The curvature of the energy in N for the Bose–Hubbard model on a triangle

The bonds ⟨ij⟩ are 1–2, 1–3, 2–3. N bosons have H = −Σ t(bᵢ†bⱼ + bⱼ†bᵢ) + Σ U nᵢ(nᵢ − 1)/2. With E(N) the lowest eigenvalue, is G = E(N + 1) + E(N − 1) − 2E(N) positive?
  N = 3; t = 1; U = 3

Bounds are rounded outwards (lower ones down, upper ones up). Percentages come from the rounded numbers as printed.

Take N = 2. Use the symmetric wavefunction ψ of the N positions, labelled by the sites' occupations. A hop from a site with n bosons then carries a factor n. No off-diagonal element is positive, so by Perron–Frobenius some ground state is nonnegative and has every symmetry. Up to the site permutations (1 2 3) and (1 2), the amplitudes (with their weights) are ψ₁ on 200 (3), ψ₂ on 110 (6). The weight w counts the configurations that share an amplitude, times N!/Π nᵢ!. H is symmetric for the squared norm Σ wψ², and ⟨H⟩ = Σ wψ(Hψ)/Σ wψ². On the amplitudes, H acts as
  (Hψ)₁ = 3ψ₁ − 4ψ₂
  (Hψ)₂ = −2ψ₁ − 2ψ₂
For any positive ψ, the lowest level is a weighted average of the entry-by-entry ratios Hψ/ψ, as the overlap of ψ with that nonnegative ground state shows. So the least ratio is a lower bound (Barta), while ⟨H⟩ is an upper bound. ψ = (23, 36) gives Hψ = (−75, −118), with ratios of about −3.26, −3.28. The least gives E(2) ≥ −59/18 ≥ −3.2778, and ⟨H⟩ = (−5175 − 25488)/(1587 + 7776) ≤ −3.2749.

Take N = 3. The amplitudes (with their weights) are ψ₁ on 300 (3), ψ₂ on 210 (18), ψ₃ on 111 (6). Now
  (Hψ)₁ = 9ψ₁ − 6ψ₂
  (Hψ)₂ = −ψ₁ − 2ψ₃
  (Hψ)₃ = −6ψ₂
ψ = (10, 21, 34) gives Hψ = (−36, −78, −126), with ratios of about −3.6, −3.71, −3.71. The least gives E(3) ≥ −26/7 ≥ −3.7143, and ⟨H⟩ = (−1080 − 29484 − 25704)/(300 + 7938 + 6936) = −1042/281 ≤ −3.7081.

Take N = 4. The amplitudes (with their weights) are ψ₁ on 400 (3), ψ₂ on 310 (24), ψ₃ on 220 (18), ψ₄ on 211 (36). Now
  (Hψ)₁ = 18ψ₁ − 8ψ₂
  (Hψ)₂ = −ψ₁ + 8ψ₂ − 3ψ₃ − 3ψ₄
  (Hψ)₃ = −4ψ₂ + 6ψ₃ − 4ψ₄
  (Hψ)₄ = −2ψ₂ − 2ψ₃ − ψ₄
ψ = (2, 5, 7, 11) gives Hψ = (−4, −16, −22, −35), with ratios of about −2, −3.2, −3.14, −3.18. The least gives E(4) ≥ −16/5 = −3.2, and ⟨H⟩ = (−24 − 1920 − 2772 − 13860)/(12 + 600 + 882 + 4356) = −1032/325 ≤ −3.1753.

Hence G ≥ −3.2 − 3.2778 − 2·(−3.7081) = 0.9384 and G ≤ −3.1753 − 3.2749 − 2·(−3.7143) = 0.9784, a range of 4.1% of the uncertified numerical value 0.966. So G > 0, and at any chemical potential μ strictly between −0.4303 and 0.5081, E − μN is lower at N = 3 than at 2 or 4.